Delsarte–Yudin bounds for 143 particles on the sphere S⁴ with the Riesz repulsion 1/√r

N = 143 classical particles lie on the unit sphere in ℝ⁵, and r is the chord between two. The energy E sums 1/√r over all 10153 pairs, and E₀ is its minimum.

Bounds are rounded outwards (lower ones down, upper ones up). Gaps come from the printed bounds.

With t = x·y = 1 − r²/2, a pair has f(t) = 1/(2 − 2t)^(1/4). The zonal polynomials of S⁴ are P₁ = t, P₂ = (5t² − 1)/4, P₃ = (7t³ − 3t)/4, P₄ = (21t⁴ − 14t² + 1)/8, P₅ = (33t⁵ − 30t³ + 5t)/8, P₆ = (429t⁶ − 495t⁴ + 135t² − 5)/64, P₇ = (715t⁷ − 1001t⁵ + 385t³ − 35t)/64, … By the addition theorem, each structure factor S_k = 1 + (2/143) Σ_pairs P_k(t) is a sum of squares. For h = Σ c_k P_k,
E = 10224.5 c₀ − 71.5 h(1) + Σ_pairs (f − h) + 71.5 Σ_(k≥1) c_k S_k,
so E₀ ≥ 10224.5 c₀ − 71.5 h(1) if h ≤ f and c₁, c₂, … ≥ 0.

Where should h touch f? The uniform moments are ⟨t^j⟩ = 0, 1/5, 0, 3/35, 0, 1/21, 0, 1/33, 0, … If S₁ to S_m vanished, a particle's 142 partners would have Σ t^j = 143⟨t^j⟩ − 1 = −1, 138/5, −1, 394/35, −1, 122/21, −1, 10/3, −1, … up to j = m. Rule m, the Gauss or Radau quadrature for these sums, puts w partners at each root t of a polynomial. As f's derivatives are nonnegative, its Hermite interpolant there is an h ≤ f. Each has c_k ≥ 0, and proves E₀ ≥ 71.5 Σ w f. The last column is the rule's own 1 + Σ w P_(m+1)(t), which no real configuration can make negative. All entries are calculated from the unrounded t and w.
m | polynomial | t (w) | f(t) | lower bound | S_(m+1)
1 | 142t + 1 | −0.007 (142) | 0.8394 | 8522 | −34
2 | (t + 1)(705t − 133) | −1 (23.38), 0.189 (118.62) | 0.7071, 0.8860 | 8696 | −38
3 | 685t² + 20t − 133 | −0.455 (69.78), 0.426 (72.22) | 0.7656, 0.9662 | 8808.8 | −15
4 | (t + 1)(931t² − 226t − 133) | −1 (6.87), −0.276 (80.83), 0.518 (54.3) | 0.7071, 0.7913, 1.009 | 8839.1 | −16
5 | 861t³ + 70t² − 349t − 10 | −0.665 (31.64), −0.029 (74.17), 0.612 (36.19) | 0.7403, 0.8350, 1.065 | 8859.9 | −7.9
6 | (t + 1)(2373t³ − 511t² − 791t + 73) | −1 (2.63), −0.527 (43.79), 0.089 (66.87), 0.653 (28.7) | 0.7071, 0.7564, 0.8608, 1.096 | 8866.48 | −7.5
7 | 1953t⁴ + 420t³ − 1162t² − 140t + 73 | −0.781 (14.79), −0.331 (49.82), 0.210 (54.76), 0.687 (22.64) | 0.7279, 0.7828, 0.8920, 1.124 | 8870.19 | −2.9
8 | (t + 1)(2409t⁴ − 36t³ − 1314t² + 12t + 73) | −1 (1.04), −0.692 (21.38), −0.246 (49.65), 0.255 (49.14), 0.697 (20.78) | 0.7071, 0.7373, 0.7959, 0.9052, 1.134 | 8870.979 | −0.32
9 | 1254t⁵ + 1155t⁴ − 720t³ − 630t² + 50t + 35 | −0.964 (1.63), −0.677 (21.84), −0.237 (49.2), 0.258 (48.66), 0.698 (20.68) | 0.7104, 0.7390, 0.7973, 0.9062, 1.134 | 8871.009 | 7.4
At m = 10, the rule has a root outside (−1, 1). Rule 9 has S₁₁ = 1.8, S₁₂ = −3.7, S₁₃ = 0.61, S₁₄ = 1.7, S₁₅ = 1.0.

For an explicit h of degree 6, round the nodes to −1, −0.55, −0.55, 0.1, 0.1, 0.65, 0.65 (doubled where h is tangent). Calculated unrounded and shown to 6 decimals, f's divided differences are
order 0: 0.707107, 0.753632, 0.753632, 0.86334, 0.86334, 1.093265, 1.093265
order 1: 0.10339, 0.121554, 0.168781, 0.239817, 0.418046, 0.780904
order 2: 0.040363, 0.072657, 0.109286, 0.324053, 0.659742
order 3: 0.029359, 0.056351, 0.178972, 0.610344
order 4: 0.024539, 0.102184, 0.359476
order 5: 0.047058, 0.21441
order 6: 0.101426
h = 0.707107 + 0.10339(t + 1) + 0.040363(t + 1)(t + 0.55) + 0.029359(t + 1)(t + 0.55)² + 0.024539(t + 1)(t + 0.55)²(t − 0.1) + 0.047058(t + 1)(t + 0.55)²(t − 0.1)² + 0.101426(t + 1)(t + 0.55)²(t − 0.1)²(t − 0.65)
= 0.840778 + 0.212293t + 0.125753t² + 0.06407t³ + 0.089353t⁴ + 0.17384t⁵ + 0.101426t⁶
= 0.878418 + 0.281143 P₁ + 0.18514 P₂ + 0.126918 P₃ + 0.078622 P₄ + 0.042143 P₅ + 0.015131 P₆.
Here f − h = (t + 1)(t + 0.55)²(t − 0.1)²(t − 0.65)² f⁽⁷⁾(ξ)/5040 ≥ 0, h(1) = 1.6075 and E₀ ≥ 8866.4.

Rule 9 violates S₁₂ ≥ 0. Linear programs go further, with h ≤ f proved in interval arithmetic.
degree | k > 9 held at S_k ≈ 0 | nearest shells t (w) with w ≥ 0.01, uncertified | lower bound | next S_k ≤ −0.002 (k ≤ 28) | seconds
12 | 12 | −0.145 (33.5), 0.274 (45.55), 0.7 (20.31) | 8871.100 | S₁₃ = −1.7 | 0.1
13 | 11, 12, 13 | −0.033 (22.49), 0.288 (41.78), 0.701 (20.08) | 8871.144 | S₁₄ = −0.55 | 0.1
14 | 11, 12, 13, 14 | −0.0003 (21.68), 0.293 (40.17), 0.701 (19.99) | 8871.160 | S₂₁ = −0.12 | 0.1
21 | 11, 12, 13, 14, 21 | 0.002 (21.5), 0.293 (40.07), 0.701 (19.99) | 8871.160 | – | 0.2

The best of 119 numerical descents has, numerically, 143 inequivalent sites, with t from −0.998 to 0.785. Its verified energy gives 8871.160 ≤ E₀ ≤ 8871.898. Random positions average 8950.76, so the correlation energy (the amount that the upper bound saves) is 78.86. Relative to the correlation energy, the gap is 444% at degree 1, 223% at 2, 80% at 3, 42% at 4, 15% at 5, 6.9% at 6, 2.2% at 7, 1.2% at 8, 1.1% at 9, 1.0% at 12, 0.96% at 13, 0.94% at 14 and 0.94% at 21.

Of the remaining gap of 0.738, Σ (f − h) supplies 55.5% (all shares are uncertified, and from unrounded values). Here the trial's pairs are assigned to the relaxed optimum's nearest shell in t:
r | partners, relaxed | partners, trial | share of gap
0.773 | 20.0 | 20.69 | 45.5%
1.189 | 40.1 | 37.94 | 8.4%
1.413 | 21.5 | 25.04 | 0.6%
1.614 | 39.0 | 25.71 | 0.1%
1.683 | 1.39 | 14.85 | 0.1%
1.843 | 17.4 | 12.1 | 0.1%
1.905 | 1.87 | 4.87 | 0.2%
2.000 | 0.82 | 0.81 | 0.5%
The S_k supply 44.5%, with 11.3% from those that the next table leaves out. Forbidding P_k at degree 21 adds the last column to the relative gap. A 0 means zero within the solvers' tolerance.
k | c_k | relaxed S_k | trial S_k | share of gap | loss
1 | 0.285 | 0 | 1.8×10⁻⁹ | under 0.1% | 1500%
2 | 0.194 | 0 | 7.8×10⁻⁵ | 0.1% | 371%
7 | 0.0149 | 0 | 0.033 | 4.8% | 4.7%
8 | 0.00398 | 0 | 0.32 | 12.2% | 0.55%
9 | 0 | 0.76 | 2.0 | 0% | 0
10 | 0 | 6.4 | 3.4 | 0% | 0
11 | 0.00107 | 0 | 0.78 | 8.1% | 0.031%
12 | 0.00162 | 0 | 0.51 | 8.0% | 0.19%

No slack term can exceed the gap, so a ground state has every r ≥ 0.17 (by interval bounds on the last f − h; the trial's least is 0.656) and S₁ ≤ 0.738/(71.5c₁) ≤ 0.037, or |Σx| ≤ 2.4.